Five pairs in 16 levels of a triaxial oscillator, with two bands

A grain has 16 twofold levels at ε₁, …, ε₁₆ = 0, 1.6, 3.9, 4.7, 5.5, 6.3, 7.1, 7.9, 9.5, 10.3, 11.8, 12.6, 13.4, 14.2, 14.2, 15. With b_i† creating a pair in level i and n_i = b_i†b_i = 0 or 1, H = Σ 2ε_i n_i − Σ G_ij b_i†b_j, where G_ij = 0.8 among odd levels, 0.4 among even ones and −0.3 between the two. Bound the lowest energy E of 10 electrons that are all paired (4,368 states).

Bounds are rounded outwards (lower ones down, upper ones up). Gaps come from the printed numbers.

The best single filling of five levels gives E ≤ 31.4 − 3.2 = 28.2. Second-order perturbation theory lowers that by 0.8²/3.2 + 0.8²/6.4 + 0.8²/8 + 0.8²/11.2 + … (55 terms) ≈ 1.232, to 26.968, which the bounds below show to be over E. ⟨H⟩ is linear in the positive matrix P_ij = ⟨b_i†b_j⟩ of trace 5, and a single pair's energies are ≥ −1.36, 2.66, 6.44, 8.91, …, so E ≥ 5·(−1.36) = −6.80. Yang's cap of 5·12/16 = 15/4 on P's eigenvalues gives E ≥ (15/4)·(−1.36) + (5/4)·2.66 ≥ −1.78.

Projected BCS gives E ≤ 25.695 and diagonalization gives E ≤ 25.542, a gain of 2.658 on the single filling, and gaps are shares of that. Minimizing ⟨H⟩ under more and more conditions that every state obeys (⪰ 0 marks a Gram matrix) gives lower bounds:
(1) P ⪰ 0, ⟨n_i⟩ ≤ 1 and Σ⟨n_i⟩ = 5 (136 moments, 40 ms): E ≥ 11.781, gap 518%. This optimum has |P(1,2)| = 1.00, above √((1 − ⟨n₁⟩)(1 − ⟨n₂⟩)) = √((1 − 1.00)(1 − 1.00)), which (2) forbids.
(2) Holes, ⟨b_i b_j†⟩ ⪰ 0 (136 moments, 40 ms): E ≥ 23.827, gap 65%.
(3) Positive density matrices for all 120 sets of two levels (256 moments, 0.2 s): E ≥ 23.827, no gain to these digits.
(4) ⟨n_i n_j⟩ ⪰ 0 and Σ_j ⟨n_i n_j⟩ = 5⟨n_i⟩ (256 moments, 0.3 s): E ≥ 25.241, gap 11%. This optimum violates (5), with the eigenvalue −0.043 at k = 4.
(5) The 32 matrices ⟨m b_i†b_j + (1 − m) b_j b_i†⟩ ⪰ 0, with m = n_k or 1 − n_k and i, j ≠ k (256 moments, 0.4 s): E ≥ 25.270, gap 10%.
(6) Both halves of (5) separately, with Σ_(k≠i,j) ⟨n_k b_i†b_j⟩ = 4 P_ij for i ≠ j (1,936 moments, 5 s): E ≥ 25.346, gap 7.4%.
At (5), dropping (2) gives 25.216, (3) gives 24.026 and (4) gives 24.895.

Some of the moments at some of these optima (uncertified), beside the trial states':
optimum | (1) | (2) | (4) | (6) | projected BCS | diagonalization
⟨n₁⟩ | 1.00 | 0.91 | 0.96 | 0.96 | 0.97 | 0.97
⟨n₂⟩ | 1.00 | 0.93 | 0.97 | 0.97 | 0.98 | 0.98
⟨n₃⟩ | 1.00 | 0.52 | 0.87 | 0.87 | 0.87 | 0.87
⟨n₄⟩ | 0.49 | 0.50 | 0.81 | 0.84 | 0.88 | 0.87
⟨n₅⟩ | 0.73 | 0.50 | 0.69 | 0.69 | 0.69 | 0.70
⟨n₆⟩ | 0.13 | 0.50 | 0.21 | 0.20 | 0.18 | 0.19
⟨n₇⟩ | 0.27 | 0.50 | 0.22 | 0.21 | 0.21 | 0.21
⟨n₈⟩ | 0.06 | 0.17 | 0.07 | 0.06 | 0.05 | 0.05
⟨n₉⟩ | 0.11 | 0.19 | 0.08 | 0.07 | 0.07 | 0.07
⟨n₁₆⟩ | 0.01 | 0.01 | 0.01 | 0.01 | 0.01 | 0.01
P(5,1) | 0.85 | 0.21 | 0.10 | 0.09 | 0.09 | 0.09
P(5,4) | −0.60 | −0.50 | −0.18 | −0.17 | −0.17 | −0.16
P(5,6) | −0.31 | −0.50 | −0.25 | −0.27 | −0.25 | −0.26
P(5,7) | 0.45 | 0.50 | 0.34 | 0.31 | 0.27 | 0.29
P(5,16) | −0.09 | −0.08 | −0.04 | −0.04 | −0.05 | −0.04
P's top eigenvalue | 5.00 | 3.34 | 1.82 | 1.79 | 1.70 | 1.70

So E is 25.346 to 25.542, with the lower bound from step (6), whose own certificate isn't printed. Other sectors are bounded by separate runs of step (6) and of the trial states. With levels 5 and 6 blocked by single electrons (energy 5.5 + 6.3) and four pairs in the rest, the total is 28.774 to 28.799. Breaking that pair changes the energy by 3.232 to 3.453, against 0.8 without interaction. With levels 4 and 6 blocked by single electrons (energy 4.7 + 6.3) and four pairs in the rest, the total is 28.407 to 28.459. Breaking that pair changes the energy by 2.865 to 3.113, against 1.6 without interaction.